Certified correlations of the spin-1 Heisenberg J₁–J₂ chain

Each site n ∈ ℤ has a spin Sₙ of length 1 (ħ = 1), and

H = Σₙ [Sₙ·Sₙ₊₁ − 0.5 Sₙ·Sₙ₊₂].

Bound the mean of O = Sₙ·Sₙ₊₃, averaged over n, in every ground state, and then other correlations.

Bounds are rounded outwards (lower ones down, upper ones up). Widths come from the printed bounds.

The spectrum of O runs from −2 to 1. A matrix-product state of bond dimension χ = 48 has energy at most U = −1.8161 per site. A ground state of H is a trial state for H + tΣₙO, so if that operator's energy is at least L(t), then t⟨O⟩ ≥ L(t) − U.

For t = 0.5, that operator is the sum of the translates of

K = 0.25 S₁·S₂ + 0.25 S₂·S₃ + 0.25 S₃·S₄ + 0.25 S₄·S₅ − (1/6) S₁·S₃ − (1/6) S₂·S₄ − (1/6) S₃·S₅ + 0.25 S₁·S₄ + 0.25 S₂·S₅.

The lowest sectors of K begin at −11/6 for total spin 0, −2.5 for 1 and −2 for 2. So ⟨O⟩ ≥ (−2.5 + 1.8161)/0.5 ≥ −1.368.

For t = −0.25, take

K = 0.29 S₁·S₂ + 0.42 S₂·S₃ + 0.29 S₃·S₄ − 0.25 S₁·S₃ − 0.25 S₂·S₄ − 0.25 S₁·S₄.

The lowest sectors of K begin at −1.666 for total spin 0, −1.667 for 1 and −1.463 for 2. So ⟨O⟩ ≤ (−1.667 + 1.8161)/(−0.25) ≤ −0.596.

Averaged over translations, any state's density matrix on S₁…S₆ has equal marginals on its first and last five spins. Minimizing the energy over all such matrices, at round values of t picked with hindsight from the optimization below, gives:

t | L(t) | ⟨O⟩
−1 | −1.728 | ≤ −0.088
−0.5 | −1.552 | ≤ −0.528
−0.2 | −1.6985 | ≤ −0.588
0.2 | −2.1208 | ≥ −1.524
0.5 | −2.501 | ≥ −1.370
1 | −3.212 | ≥ −1.396

With t optimized for each side, and shown rounded, the interval closes as follows. Each row rests on separate certificates, which are not printed. Widths are fractions of the operator's spectral range.

cluster | L(0) | best t (lower, upper) | ⟨O⟩ | width | time
S₁…S₄ | −2.00001 | 2.13, −0.257 | −1.589 to −0.632 | 32% | 0.1 s
S₁…S₅ | −1.896 | 0.58, −0.296 | −1.366 to −0.673 | 23% | 0.1 s
S₁…S₆ | −1.896 | 0.58, −0.319 | −1.366 to −0.683 | 23% | 0.4 s

Without any U, S₁…S₆ allows −2 to 1; with U = −1.49999 (χ = 1), −1.658 to 0.083; with U = −1.751 (χ = 2), −1.458 to −0.483; with U = −1.788 (χ = 4), −1.410 to −0.596.

The same method bounds other means. The last two columns, from the density matrix that gives L(0) and from the trial state, are uncertified.

operator | spectral range | proved on S₁…S₆ | width | at L(0) | trial state
Sₙ·Sₙ₊₁ | 3 | −1.437 to −1.316 | 4.0% | −1.420 | −1.375
Sₙ·Sₙ₊₂ | 3 | 0.776 to 1 | 7.5% | 0.951 | 0.882
(Sₙ·Sₙ₊₁)² | 3 | 2.276 to 2.725 | 15% | 2.521 | 2.433
Sₙ·Sₙ₊₃ | 3 | −1.366 to −0.683 | 23% | −1.061 | −0.837
Sₙ·Sₙ₊₄ | 3 | 0.519 to 1 | 16% | 0.951 | 0.688

These averages over n have consequences. The spins Sₙ and Sₙ₊₁ are entangled for at least some n, as −1.316 < −1, the limit for separable states.